Barta's bound for the XXZ model on a 20-site fragment of the body-centred cubic lattice

For 20 spins 1/2, H = Σ (SᵢˣSⱼˣ + SᵢʸSⱼʸ + 0.5 SᵢᶻSⱼᶻ) over 40 bonds: 1–3, 1–4, 1–5, 2–4, 2–5, 2–6, 3–7, 3–8, 3–9, 3–10, 4–8, 4–10, 4–11, 5–10, 5–11, 5–13, 6–11, 6–12, 6–13, 6–14, 7–15, 8–15, 8–16, 9–15, 10–15, 10–16, 10–17, 11–16, 11–17, 11–18, 12–18, 13–17, 13–18, 14–18, 15–19, 16–19, 16–20, 17–19, 17–20, 18–20. Bound the lowest energy E with total Sᶻ = 0, and the step from E to the lowest energy with Sᶻ = 1.

Bounds are rounded outwards (lower ones down, upper ones up) unless marked “about”. Errors and the step's range come from the printed bounds.

Rotating the sublattice {3,4,5,6,15,16,17,18} by π about z (Marshall) makes every exchange element −1/2, so E ≥ min Hψ/ψ for any ψ > 0 on the 184,756 configurations with 10 spins down. If a counts antiparallel bonds, ψ = 1 has Hψ/ψ = 5 − 0.75a. As a is at most 36 and averages 40×2×10×10/(20×19) = 400/19, −22 ≤ E ≤ −10.789.

Take ψ = tᵃ with t = 1.14. Exchanging an antiparallel bond's spins adds −½t^(the change in a) to the diagonal energy. The worst configuration at 14 of the 28 values of a:
a | configurations | down spins of the worst | Hψ/ψ
36 | 12 | {3…7,12,15,16,17,18} | −4 − ½(4t⁻³ + 4t⁻⁴ + 4t⁻⁵ + 8t⁻⁶ + 8t⁻⁷ + 8t⁻⁹) ≥ −12.224
34 | 36 | {1,4,5,6,7,9,15,16,17,18} | −3.5 − ½(t² + 2t + t⁻¹ + t⁻² + 2t⁻³ + 2t⁻⁴ + 8t⁻⁵ + 6t⁻⁶ + 7t⁻⁷ + 4t⁻⁹) ≥ −12.839
32 | 120 | {1,2,3,11…17} | −3 − ½(2 + 2t⁻¹ + 4t⁻² + 12t⁻³ + 2t⁻⁴ + 8t⁻⁵ + 2t⁻⁶) ≥ −13.592
30 | 520 | {1,3,4,11…17} | −2.5 − ½(2t² + t + 1 + 3t⁻¹ + 2t⁻² + 11t⁻³ + t⁻⁴ + 6t⁻⁵ + t⁻⁶ + 2t⁻⁷) ≥ −13.149
28 | 1784 | {1,2,3,10,12…17} | −2 − ½(2t³ + 2t + 2 + 6t⁻¹ + 4t⁻² + 8t⁻³ + 4t⁻⁴) ≥ −13.677
26 | 4808 | {1,5…9,11,16,18,19} | −1.5 − ½(2t⁵ + 2t³ + 2t² + 2 + 2t⁻¹ + 4t⁻² + 12t⁻³) ≥ −13.673
24 | 13,796 | {4,5,7,9,10,11,12,14,16,17} | −1 − ½(4t³ + 4t + 8 + 8t⁻¹) ≥ −13.752
22 | 22,948 | {1,4,6,7,9,11,12,16,17,19} | −0.5 − ½(2t⁵ + t³ + 2t² + 8t + 5 + 4t⁻¹) ≥ −13.281
20 | 28,396 | {1,3,5,10,12,13,14,15,17,19} | −½(4t⁵ + 4t⁴ + 4t + 8t⁻¹) ≥ −13.018
18 | 13,932 | {2,5,6,7,8,11,12,15,16,19} | 0.5 − ½(2t⁴ + 10t³ + 2t² + 4t) ≥ −12.177
16 | 4876 | {2,4,6,7,8,11,12,15,16,19} | 1 − ½(2t⁵ + 4t⁴ + 10t³) ≥ −11.712
14 | 1088 | {2,3,5,7,9,10,13,15,17,19} | 1.5 − ½(6t⁵ + 2t⁴ + 2t³ + 4t²) ≥ −10.046
12 | 186 | {3,6,7,8,9,12,13,14,15,18} | 2 − ½(8t⁵ + 4t⁴) ≥ −9.080
10 | 24 | {2,3,4,7,8,9,10,15,16,19} | 2.5 − ½(4t⁵ + 4t⁴ + 2t²) ≥ −6.029
The other values of a give at least −13.513, so E ≥ −13.752. Raising t worsens the row a = 24, and lowering it a = 28. Numerically, those values of a hold 13% and 5.5% of the true state's weight.

For comparison, a star of d bonds with Sᶻ = m has its lowest level at −Δ/4 − ½√((d+1)²/4 + (Δ² − 1)m²) if |m| ≤ (d − 1)/2, where Δ = 0.5 is the zz coupling. Its polarized states, at Δd/4, lie higher. H is the sum of the stars of 5 bonds around {3,4,5,6,15,16,17,18}, with the minima −0.125 − 6/4, so E ≥ −8×1.625 = −13.

The eigenvector certifies −12.04784 ≤ E ≤ −12.04783. Barta's and Rayleigh's bounds, each optimized, with parameters counted after symmetry and errors relative to that upper end:
  tᵃ (1 parameter, 0.5 s): −13.725 (14%) and −11.840 (1.7%)
  a factor per bond (9 parameters, 0.7 s): −13.122 (8.9%) and −11.907 (1.2%)
  + pairs at distance 2 (29 parameters, 1 s): −12.663 (5.1%) and −12.025 (0.19%)
  + all pairs (43 parameters, 3 s): −12.484 (3.6%) and −12.0379 (0.082%)
Rayleigh's best t is about 1.162, and at its unrounded value Barta's bound is about −13.9.

With 9 spins down, such functions give [−12.401, −11.913]. So by them alone the step lies between −12.401 + 12.0379 = −0.3631 and −11.913 + 12.484 = 0.571, which doesn't even show its sign. That sector's eigenvector certifies [−11.92785, −11.92784], and the two eigenvectors narrow the difference to [0.11998, 0.12].